A particle in a convex quadrilateral

The vertices are A(0, 0), B(3, 0), C(2, 3) and D(0, 2). Bound the lowest eigenvalue λ of the continuum −∇² with hard walls.

Bounds are rounded outwards (lower ones down, upper ones up), and mean energies are rounded up. Gaps and errors come from the printed bounds.

Each side has a linear function d that vanishes on it, and a point's distance from it is d/|∇d|.

side | function | length | value at (1, 1) | length/distance
AB | d₁ = y | 3 | 1 | 3
BC | d₂ = 9 − 3x − y | √10 | 5 | 2
CD | d₃ = x + 4 − 2y | √5 | 3 | 5/3
DA | d₄ = x | 2 | 1 | 2

The area is S = 6.5, the perimeter P = 10.398, and the last column adds up to Q = 8.6667. As 7d₁ + d₂ + 3d₃ = 21, the inradius is R ≤ 21/(7 + √10 + 3√5) ≤ 1.245. With j = 2.4048255… the first zero of J₀, the classical inequalities for convex regions give:

name | inequality | bound
Hersch | λ ≥ (π/2R)² | 1.591
Makai | λ ≥ (πP/4S)² | 1.578
Faber–Krahn | λ ≥ πj²/S | 2.795
Pólya–Szegő | λ ≤ j²Q/2S | 3.856
Pólya | λ ≤ (πP/2S)² | 6.315

Next, |∇ψ|² = (1/3)(∂yψ)² + (1/7)(∂xψ − 2∂yψ)² + (2/21)(3∂xψ + ∂yψ)². The longest chords in these directions are 3×(0, 1) (between C and (2, 0)), (7/5)×(1, −2) (between B and (8/5, 14/5)) and (9/10)×(3, 1) (between A and (27/10, 9/10)). On a chord t×v, the squared derivative along v costs at least π²/t², so λ ≥ π²(1/27 + 25/343 + 200/1701) ≥ 2.245.

Barta's bound is the infimum of −∇²φ/φ for a positive φ. With φ = d₁ d₂ d₃^0.7 d₄^0.6 that ratio is

1.05/d₃² + 0.24/d₄² + 2/(d₁d₂) + 2.8/(d₁d₃) + 1.4/(d₂d₃) + 3.6/(d₂d₄) − 0.84/(d₃d₄).

Exact Bernstein coefficients on 8 triangles show it to be at least 2.1. At (1.3, 1.2), where d = (1.2, 3.9, 2.9, 1.3), it is 2.110. This bound is below Faber–Krahn's.

Crouzeix–Raviart elements prove λ₂ ≥ 7.52, so Temple's bound is mean − variance/(7.52 − mean). The trial states are d₁d₂d₃d₄ times a polynomial. The mean energy and variance below belong to the polynomial that is best for Temple, and Rayleigh's upper bound has its own.

degree | terms | mean | variance | Temple | Rayleigh | gap/Rayleigh | time
0 | 1 | 3.375 | 4.054 | 2.396 | 3.375 | 29% | 4 ms
1 | 3 | 3.1528 | 0.873 | 2.952 | 3.145 | 6.1% | 5 ms
2 | 6 | 3.1224 | 0.255 | 3.064 | 3.110 | 1.5% | 6 ms
4 | 15 | 3.3407 | 1.04 | 3.091 | 3.107 | 0.51% | 10 ms
6 | 28 | 3.3395 | 1.0194 | 3.0956 | 3.1055 | 0.32% | 20 ms
8 | 45 | 3.26205 | 0.6995 | 3.0977 | 3.105282 | 0.24% | 30 ms

Lehmann–Goerisch with 356 quintic finite-element functions gives 3.105182 ≤ λ ≤ 3.105183. Measured from the latter, Temple's error at degree 8 is about 76 times Rayleigh's. At D, with 116.6°, ψ grows as r^1.54, but these polynomials as r².